Pairing of 30 active electrons in levels of a periodic 6×6 tight-binding lattice: quasi-spin bounds

Above three frozen levels, the model keeps four levels at ε = 0, 1, 2, 3 (in model units), with room for 4, 10, 4, 4 time-reversed pairs. Of the 30 electrons, one in level 2 and one in level 3 stay unpaired (seniority 2), and their fixed energy 3 is left out. With p_j pairs in level j, and S₊ = Σ S_j₊ creating a pair in any state,
H = 2 p₂ + 4 p₃ + 6 p₄ − G S₊S₋, G = 0.08.
Bound the lowest energy E in this sector.

Bounds are rounded outwards (lower ones down, upper ones up), and the terms that go into them to the safe side. Gaps come from the printed numbers, unless stated otherwise.

Blocking leaves Ω = 4, 9, 3, 4 places for 14 pairs. The levels are quasi-spins 2, 9/2, 3/2, 2, with S_j₊S_j₋ = p_j(Ω_j − p_j + 1). The Fermi sea p = (4, 9, 1, 0) gives E ≤ 22 − 0.08·(4·1 + 9·1 + 1·3) = 20.72. The total quasi-spin is ≤ 10, so its Casimir gives S₊S₋ ≤ 14·7 = 98 and E ≥ 22 − 0.08·98 = 14.16. The state φ that attains 98 fills each level to 7/10, and has energy (7/10)·54 − 7.84 ≤ 29.960.

Schur complement. The state φ draws 14 of 20 places without replacement, so its energy variance is (14·6/19)·[228/20 − (54/20)²] ≤ 18.1706. Orthogonal to φ the quasi-spin is ≤ 9, so S₊S₋ ≤ 13·6 and H ≥ 22 − 0.08·78 = 15.76. The lower root of (29.96 − E)(15.76 − E) = 18.1706 gives E ≥ 14.578.

Cauchy–Schwarz. Here the hole ordering S₊S₋ = S₋S₊ + 8 does better. With weights w = 0.075, 0.317, 0.294, 0.314 of sum 1, S₋S₊ ≤ Σ S_j₋S_j₊/w_j, so H ≥ Σ f_j(p_j) − 0.64 with convex f_j:
f₁ = −(0.08/0.075)(p + 1)(4 − p), increments −2.133, 0, 2.133, 4.267
f₂ = 2 p − (0.08/0.317)(p + 1)(9 − p), increments 0.233, 0.738, 1.243, 1.748, …, 4.271
f₃ = 4 p − (0.08/0.294)(p + 1)(3 − p), increments 3.728, 4.272, 4.816
f₄ = 6 p − (0.08/0.314)(p + 1)(4 − p), increments 5.490, 6.000, 6.510, 7.019
The 14 smallest increments end at 4.271 (next: 4.272) and give p = (4, 9, 1, 0), so E ≥ 0 + 18 + 2.9115 − 1.0192 − 0.64 ≥ 19.252.

Two-level pieces. Write H as a sum of three pieces, each with one step of the spectrum and a share of G, so that E is at least the sum of their minima. With q pairs above level k, a piece is tridiagonal in q, for two quasi-spins that Perron–Frobenius makes maximal.
k | piece | quasi-spins | q | lowest ≥
1 | 2 q − 0.0008 S₊S₋ | 2, 8 | 10 to 14 | 19.9407
2 | 2 q − 0.06 S₊S₋ | 13/2, 7/2 | 1 to 7 | 0.2590
3 | 2 q − 0.0192 S₊S₋ | 8, 2 | 0 to 4 | −0.8422
Piece 1 has diagonal (19.9408, 21.9424, 23.9472, 25.9552, 27.9664) and off-diagonal −0.0008·(√264, √360, √312, √168). Shifted by −19.9407, its pivots are 0.000100, 0.312, 4.01, 6.01, 8.0 > 0.
Piece 2 has diagonal (0.8, 1.84, 3.12, 4.64, 6.4, 8.4, 10.64) and off-diagonal −0.06·(√156, √360, √528, √600, √540, √336). Shifted by −0.2590, its pivots are 0.541, 0.543, 0.474, 0.370, 0.306, 1.79, 9.7 > 0.
Piece 3 has diagonal (−0.8064, 0.9248, 2.7328, 4.6176, 6.5792) and off-diagonal −0.0192·(√168, √312, √360, √264). Shifted by 0.8422, its pivots are 0.0358, 0.0371, 0.472, 5.18, 7.4 > 0.
Summing all three, E ≥ 19.357.

Barta. No off-diagonal element of H is positive, so E is at least the least local energy Hψ/ψ of any ψ > 0. With the amplitude Π x_j^p_j on each placement of the 14 pairs, Hψ/ψ = Σ 2ε_j p_j − G[14 + (Σ p_j/x_j)(Σ (Ω_j − p_j) x_j)]. For x = 1, 0.666, 0.173, 0.0975, the five lowest of the 66 fillings p and the highest are
(0, 7, 3, 4): 50 − 0.08·(14 + 68.8772·5.332) ≥ 19.499
(4, 3, 3, 4): 42 − 0.08·(14 + 66.8712·3.996) ≥ 19.502
(4, 9, 1, 0): 22 − 0.08·(14 + 23.2939·0.736) ≥ 19.508
(1, 6, 3, 4): 48 − 0.08·(14 + 68.3757·4.998) ≥ 19.540
(3, 4, 3, 4): 44 − 0.08·(14 + 67.3727·4.33) ≥ 19.542
(1, 9, 0, 4): 42 − 0.08·(14 + 55.5392·3.519) ≥ 25.244
So E ≥ 19.499.

The projected BCS state (S₁₊ + 0.53 S₂₊ + 0.088 S₃₊ + 0.021 S₄₊)¹⁴|blocked⟩/14! has a squared norm of about 3.65×10⁻⁷, the t¹⁴ coefficient of (1 + t)⁴ (1 + 0.2809 t)⁹ (1 + 0.007744 t)³ (1 + 0.000441 t)⁴. It has ⟨p⟩ ≈ 3.97, 8.76, 1.16, 0.106 and, from unrounded values, Σ 2ε_j⟨p_j⟩ ≤ 22.80836 and ⟨S₊S₋⟩ ≥ 31.40767, so E ≤ 22.80836 − 0.08·31.40767 ≤ 20.2958. Barta's least and greatest local energies Hψ/ψ for a converged ψ > 0 (66 components, 8 ms) give 20.2622 ≤ E ≤ 20.2623, with ⟨p⟩ ≈ 3.97, 8.77, 1.16, 0.100. That upper bound is a gain of 0.4577 on the sea, of which this projected state misses 7.3%.

The column G = 0.08 gives the gap from each lower bound above to 20.2623, as a share of that gain. The other two use their own gains, and retuned, unrounded bounds.
method | G = 0.02 | G = 0.08 | G = 0.32 | time
Casimir | 9039% | 1333% | 96% | <1 ms
Schur | 12946% | 1242% | 61% | <1 ms
Cauchy–Schwarz | 1007% | 221% | 39% | 30 ms
two-level pieces | 554% | 198% | 10% | 30 ms
Barta | 445% | 167% | 7.6% | 30 ms